Weighted cluster bounds for the spinless t–V model on the dimerized chain at n = 1/4

Spinless fermions move on an infinite one-dimensional lattice with sites A and B in each cell. Each cell's bonds, with the far end's cell offset in brackets, are of two types:
  α (strong): A–B, with t = 1, V = −0.5
  β (weak): B–A(1), with t = 0.5, V = −0.25
Each site has two bonds.

  H = Σ_bonds [−t T_ij + V n_i n_j],

with T_ij = c†_i c_j + h.c. and n_i = c†_i c_i. There are n = 1/4 fermions per site, or 1/2 per cell, and e is the ground-state energy per site. How well do clusters of 2 to 14 sites bound e from below?

Bounds are rounded outwards (lower ones down, upper ones up), and a tiny safety margin can shift even round values. Unless stated otherwise, gaps and percentages come from the printed numbers.

Single bonds. Sharing each site's terms equally among its bonds writes H − μ Σ n_i, with μ = −1, as a sum of two-site operators h.
  α, 1 per cell: h = −T_12 − 0.5 n_1 n_2 + 0.5(n_1 + n_2). With N = 0 to 2 fermions the lowest levels are 0, −0.5 and 0.5.
  β, 1 per cell: h = −0.5 T_12 − 0.25 n_1 n_2 + 0.5(n_1 + n_2). The levels are 0, 0 and 0.75.
A cell has ⟨Σ n_i⟩ = 0.5, so e ≥ [−0.5 + 0 − 1 × 0.5]/2 = −0.5000.

Upper bounds come from trial states. Uncorrelated sites, filled at random, have energy −3/128. A Hartree–Fock state with about equal densities on all sites gives e ≤ −0.34598. Matrix-product states of bond dimension 16 and 40 give e ≤ −0.34651 and −0.34653. A gap is the distance from a lower bound to −0.34653, relative to the energy −3/128 + 0.34653 ≈ 0.32309 gained over the uncorrelated sites.

Anderson's clusters. Averaging a ground state over the lattice's symmetries keeps its energy and gives equivalent terms equal means. All sites are equivalent. So if a cluster operator h has the same total coefficient, for each type of term, as one cell of H − μ Σ n_i, then 2e − 0.5μ = ⟨h⟩, which is at least the lowest level λ of h over all sectors of particle number. Each bound has its own best μ, and a cluster's means refer to a mixture of the lowest states of h with the right density. The table gives the lower bound on e when each total is shared equally, and when the shares are optimized. Sites are named by position, so B1 is site B of cell 1.
row | sites | bonds | largest sector | equal weights | optimized | gap | seconds
(a) | A0 B0 A1 | 1α 1β | 3 | −0.41927 | −0.37501 | 8.8% | <0.1
(b) | A0 B0 A1 B1 | 2α 1β | 6 | −0.40451 | −0.37501 | 8.8% | <0.1
(c) | A0 B0 A1 B1 A2 | 2α 2β | 10 | −0.38912 | −0.35907 | 3.9% | <0.1
(d) | A0 B0 A1 B1 A2 B2 | 3α 2β | 20 | −0.36438 | −0.35369 | 2.2% | <0.1
(e) | A0 B0 A1 B1 A2 B2 A3 | 3α 3β | 35 | −0.37701 | −0.35319 | 2.1% | <0.1
(f) | A0 B0 A1 B1 A2 B2 A3 B3 | 4α 3β | 70 | −0.36435 | −0.35319 | 2.1% | <0.1
(g) | A0 B0 A1 B1 A2 B2 A3 B3 A4 | 4α 4β | 126 | −0.37014 | −0.35092 | 1.4% | 0.2
(h) | A0 B0 A1 B1 A2 B2 A3 B3 A4 B4 | 5α 4β | 252 | −0.35663 | −0.34961 | 0.95% | 0.3
(i) | A0 B0 A1 B1 A2 B2 A3 B3 A4 B4 A5 B5 | 6α 5β | 924 | −0.35695 | −0.34946 | 0.91% | 0.9
(j) | A0 B0 A1 B1 A2 B2 A3 B3 A4 B4 A5 B5 A6 B6 | 7α 6β | 3432 | −0.35365 | −0.34824 | 0.53% | 4
With equal weights (e), (g) and (i) each lose to some smaller cluster. Optimized, (e) with 7 sites beats every equal-weight row.

Number the sites as listed, from 1. Row (a) has bonds α 12, β 23. Its optimized weights, at μ = −1.5, round to
  h = −T_12 − 0.5 T_23 − 0.5 n_1 n_2 − 0.25 n_2 n_3 + n_1 + 1.5 n_2 + 0.5 n_3.
With 0, 1, 2, … fermions the lowest levels are about 0.000, 0.000, 0.52, 2.25. The proved minimum gives e ≥ [−0.00001 − 1.5 × 0.5]/2 ≥ −0.37501.

Row (c) has bonds α 12 34, β 23 45. Its optimized weights, at μ = −1.15, round to
  h = −0.38 T_12 − 0.62 T_34 − 0.32 T_23 − 0.18 T_45 − 0.19 n_1 n_2 − 0.31 n_3 n_4 − 0.17 n_2 n_3 − 0.08 n_4 n_5 + 0.28 n_1 + 0.54 n_2 + 0.75 n_3 + 0.64 n_4 + 0.09 n_5.
The levels are about 0.00, −0.144, −0.141, 0.02, 0.57, 1.55. The proved minimum gives e ≥ [−0.14392 − 1.15 × 0.5]/2 = −0.35946. A separate certificate, not shown, has less rounded coefficients, and its own minimum over all particle numbers gives −0.35907.

Row (d) has bonds α 12 34 56, β 23 45. Its optimized weights, at μ = −1.206, round to
  h = −0.474(T_12 + T_56)/2 − 0.526 T_34 − 0.5(T_23 + T_45)/2 − 0.252(n_1 n_2 + n_5 n_6)/2 − 0.248 n_3 n_4 − 0.25(n_2 n_3 + n_4 n_5)/2 + 0.379(n_1 + n_6)/2 + 0.774(n_2 + n_5)/2 + 1.259(n_3 + n_4)/2.
The levels are about 0.00, −0.105, −0.104, 0.004, 0.34, 0.79, 1.66. The proved minimum gives e ≥ [−0.10452 − 1.206 × 0.5]/2 = −0.35376. A separate certificate with less rounded coefficients gives −0.35369.

Row (g) has bonds α 12 34 56 78, β 23 45 67 89. In its certificate, at μ = −1.17, h is the sum over rows of the coefficient times the average of the operators.
operators | equal share | mean at equal shares (uncertified) | optimized coefficient, rounded
T_ij on α bonds, total −1:
  T_12 | 1/4 | 0.45 | −0.09
  T_34 | 1/4 | 0.56 | −0.32
  T_56 | 1/4 | 0.52 | −0.39
  T_78 | 1/4 | 0.59 | −0.2
T_ij on β bonds, total −0.5:
  T_23 | 1/4 | 0.51 | −0.1
  T_45 | 1/4 | 0.40 | −0.2
  T_67 | 1/4 | 0.49 | −0.16
  T_89 | 1/4 | 0.22 | −0.04
n_i n_j on α bonds, total −0.5:
  n_1 n_2 | 1/4 | 0.001 | −0.05
  n_3 n_4 | 1/4 | 0.01 | −0.16
  n_5 n_6 | 1/4 | 0.01 | −0.19
  n_7 n_8 | 1/4 | 0.004 | −0.1
n_i n_j on β bonds, total −0.25:
  n_2 n_3 | 1/4 | 0.02 | −0.05
  n_4 n_5 | 1/4 | 0.04 | −0.1
  n_6 n_7 | 1/4 | 0.04 | −0.08
  n_8 n_9 | 1/4 | 0.0003 | −0.02
n_i, total 2.34:
  n_1 | 1/9 | 0.18 | 0.06
  n_2 | 1/9 | 0.28 | 0.14
  n_3 | 1/9 | 0.31 | 0.33
  n_4 | 1/9 | 0.28 | 0.41
  n_5 | 1/9 | 0.27 | 0.47
  n_6 | 1/9 | 0.28 | 0.44
  n_7 | 1/9 | 0.33 | 0.28
  n_8 | 1/9 | 0.28 | 0.19
  n_9 | 1/9 | 0.04 | 0.02
The levels are about 0.00, −0.088, −0.117, −0.117, −0.088, −0.001, 0.15, 0.46, 0.93, 1.59. The proved minimum gives e ≥ [−0.11710 − 1.17 × 0.5]/2 = −0.35105. A separate certificate with less rounded coefficients gives −0.35092. Equal weights let ⟨n_7⟩ exceed ⟨n_9⟩ by 0.29, and the optimum brings both to about 0.25.

Reweighting (g) gains 0.01922, or 81% of its gap at equal weights. By the unrounded bounds of separate runs, reweighting only n_i gives 84% of that gain, only T_ij gives 39% and only n_i n_j gives 27%. Reweighting all but n_i gives 68%, all but T_ij gives 92% and all but n_i n_j gives over 99%.

The gap 0.00439 of (g) splits among the terms of H by the difference of their uncertified means:
term | coefficient per site | mean in the bound | in the best trial state | part of the gap
T_ij on α bonds | −0.5 | 0.48145 | 0.47834 | 0.0016
T_ij on β bonds | −0.25 | 0.42352 | 0.40953 | 0.0035
n_i n_j on α bonds | −0.25 | 0.00634 | 0.00734 | −0.0003
n_i n_j on β bonds | −0.125 | 0.02178 | 0.02518 | −0.0004

Result: −0.34824 ≤ e ≤ −0.34653, a gap of 0.53%. The lower bound comes from row (j), by a separate certificate that is not shown.